A one-dimensional cluster ABCD with contact forces

The real line holds one particle A of mass 2, one particle B of mass 9, one particle C of mass 9 and one particle D of mass 9. H = Σpᵢ²/2mᵢ + Σgᵢⱼδ(xᵢ − xⱼ) over six pairs (ħ = 1), where g(AB) = −1, g(AC) = −4, g(AD) = −2, g(BC) = −2, g(BD) = −2 and g(CD) = −3. Is ABCD stable, and where is the bottom E of its spectrum?

Decimal bounds, including those on the margin of stability, are rounded outwards (lower ones down, upper ones up). Percentages come from the printed bounds.

A pair of reduced mass μ has the cusp exp(−κ|x|), with κ = −μg: κ(AB) = 1 × 18/11 = 18/11, κ(AC) = 4 × 18/11 = 72/11, κ(AD) = 2 × 18/11 = 36/11, κ(BC) = 2 × 9/2 = 9, κ(BD) = 2 × 9/2 = 9 and κ(CD) = 3 × 9/2 = 27/2. So AB is bound at −½ × 18/11 × 1 = −9/11, AC is bound at −½ × 72/11 × 4 = −144/11, AD is bound at −½ × 36/11 × 2 = −36/11, BC is bound at −½ × 9 × 2 = −9, BD is bound at −½ × 9 × 2 = −9 and CD is bound at −½ × 27/2 × 3 = −81/4.

Hall–Post: the internal kinetic energy is the sum of the pairs' relative ones with weights (mᵢ + mⱼ)/29, and each weight divides that pair's energy. That gives E ≥ −(9/11)/(11/29) − (144/11)/(11/29) − (36/11)/(11/29) − 9/(18/29) − 9/(18/29) − (81/4)/(18/29) = −103501/968 ≥ −106.9226.

Barta: E is at least the least Hψ/ψ of any positive ψ. The product ψ of the six cusps cancels every δ, and decays in each gap at the rate a = Σκ of the pairs spanning it. With vᵢ = −∂ᵢ ln ψ/mᵢ, the twelve orderings up to reflection have
ordering | a | v | Hψ/ψ = −Σ½mv² | probability, rounded to sum to 1
ABCD | 126/11, 306/11, 567/22 | −63/11, −20/11, 5/22, 63/22 | −41049/484 | 0.1094
ABDC | 126/11, 306/11, 639/22 | −63/11, −20/11, −3/22, 71/22 | −45801/484 | 0.0971
ACBD | 126/11, 603/22, 567/22 | −63/11, −39/22, 2/11, 63/22 | −40653/484 | 0.1110
ACDB | 126/11, 603/22, 216/11 | −63/11, −39/22, 19/22, 24/11 | −34713/484 | 0.1457
ADBC | 126/11, 675/22, 639/22 | −63/11, −47/22, 2/11, 71/22 | −48573/484 | 0.0880
ADCB | 126/11, 675/22, 216/11 | −63/11, −47/22, 27/22, 24/11 | −39465/484 | 0.1302
BACD | 216/11, 306/11, 567/22 | −24/11, −45/11, 5/22, 63/22 | −36441/484 | 0.0638
BADC | 216/11, 306/11, 639/22 | −24/11, −45/11, −3/22, 71/22 | −41193/484 | 0.0566
BCAD | 216/11, 675/22, 567/22 | −24/11, −27/22, 27/11, 63/22 | −34425/484 | 0.0578
BDAC | 216/11, 603/22, 639/22 | −24/11, −19/22, −9/11, 71/22 | −35001/484 | 0.0575
CABD | 639/22, 603/22, 567/22 | −71/22, 9/11, 2/11, 63/22 | −40941/484 | 0.0438
CBAD | 639/22, 675/22, 567/22 | −71/22, −2/11, 27/11, 63/22 | −43533/484 | 0.0391
The least value, in ADBC, proves E ≥ −48573/484 ≥ −100.3575. The probabilities go as 1/Πa, and averaging with their unrounded values gives E ≤ −82.7990.

The v need not be a gradient. Squaring ∂ᵢ + mᵢvᵢ proves E ≥ −max Σ½mv² whenever the separation speeds of two neighbours, before and after their exchange, add up to at least −2g: 2 for AB, 8 for AC, 4 for AD, 4 for BC, 4 for BD and 6 for CD. The optimum rounds to this, with v reversed and negated in mirror images.
ordering | v | Σ½mv²
ABCD | −5.39, −1.83, 0.09, 2.95 | 83.31985
ABDC | −5.13, −1.82, −0.09, 3.05 | 83.1204
ACBD | −5.82, −1.78, 0.3, 2.78 | 83.313
ACDB | −6.05, −1.94, 0.89, 2.41 | 83.2396
ADBC | −5.2, −2, 0.27, 2.9 | 83.21305
ADCB | −5.65, −2.15, 1.02, 2.39 | 83.11
BACD | −2.4, −3.96, 0.26, 3.02 | 82.9476
BADC | −2.32, −3.63, −0.05, 3.19 | 83.2014
BCAD | −2.47, −1.19, 2.59, 3.09 | 83.50105
BDAC | −2.44, −0.89, −0.47, 3.42 | 83.21035
CABD | −3.26, 0.7, 0.32, 2.77 | 83.30305
CBAD | −3.03, −0.31, 2.07, 2.87 | 83.09745
In ACDB, for instance, AC has 4.11 + 3.89 = 8 with CADB, CD has 2.83 + 3.17 = 6 with ADCB and DB has 1.52 + 2.48 = 4 with ACBD. Hence E ≥ −83.50105.

For an upper bound, let the rate in a gap depend freely on the two groups that it separates: a = 11.2 for A–BCD, 20.9 for B–ACD, 28.6 for C–ABD, 26 for D–ABC, 28 for AB–CD, 28 for AC–BD and 30.6 for AD–BC.
ordering | probability | v | Σ½mv² | contacts Σga
ABCD | 0.1127 | −5.6, −28/15, 2/9, 26/9 | 84.82 | −11.2 − 56 − 78 = −145.2
ABDC | 0.1024 | −5.6, −28/15, −1/15, 143/45 | 92.50 | −11.2 − 56 − 85.8 = −153
ACBD | 0.1127 | −5.6, −28/15, 2/9, 26/9 | 84.82 | −44.8 − 56 − 52 = −152.8
ACDB | 0.1402 | −5.6, −28/15, 71/90, 209/90 | 74.11 | −44.8 − 84 − 41.8 = −170.6
ADBC | 0.0937 | −5.6, −97/45, 2/9, 143/45 | 97.93 | −22.4 − 61.2 − 57.2 = −140.8
ADCB | 0.1283 | −5.6, −97/45, 97/90, 209/90 | 81.76 | −22.4 − 91.8 − 41.8 = −156
BACD | 0.0604 | −209/90, −3.55, 2/9, 26/9 | 74.65 | −20.9 − 112 − 78 = −210.9
BADC | 0.0549 | −209/90, −3.55, −1/15, 143/45 | 82.33 | −20.9 − 56 − 85.8 = −162.7
BCAD | 0.0553 | −209/90, −97/90, 2.3, 26/9 | 72.34 | −41.8 − 122.4 − 52 = −216.2
BDAC | 0.0549 | −209/90, −71/90, −0.3, 143/45 | 72.60 | −41.8 − 56 − 114.4 = −212.2
CABD | 0.0441 | −143/45, 0.3, 2/9, 26/9 | 83.31 | −114.4 − 28 − 52 = −194.4
CBAD | 0.0404 | −143/45, −2/9, 2.3, 26/9 | 88.51 | −57.2 − 30.6 − 52 = −139.8
The unrounded entries give E ≤ −82.9595, and sums of 3, 8 and 24 such functions give −82.9877, −83.0464 and −83.0694 (1.1 s).

Against E ≤ −83.0694, relative gaps are 29% for Hall–Post, 21% for Barta and 0.17% for the unrounded v, whose bound is −83.2147 (30 ms). Uncertified, the optimum's multipliers (and the trial state) give probability 0.131 (0.135) to ACDB, 0.126 (0.127) to ADCB and 0.115 (0.113) to ABCD, the trial state's three likeliest orderings, while ⟨δ⟩ is 7.26 (7.27) for AB, 9.18 (9.12) for AC, 8.07 (8.06) for AD, 13.96 (13.97) for BC, 13.81 (13.85) for BD and 16.93 (16.88) for CD.

The same bound on the fragments gives thresholds of at least −49.9204 for A + BCD, at least −45.7329 for B + ACD, at least −27.1668 for D + ABC, −243/11 for AC + BD, −927/44 for AB + CD, at least −15.6306 for C + ABD and −135/11 for AD + BC. So ABCD is stable, by at least 33.1490, or about 40% of |E|.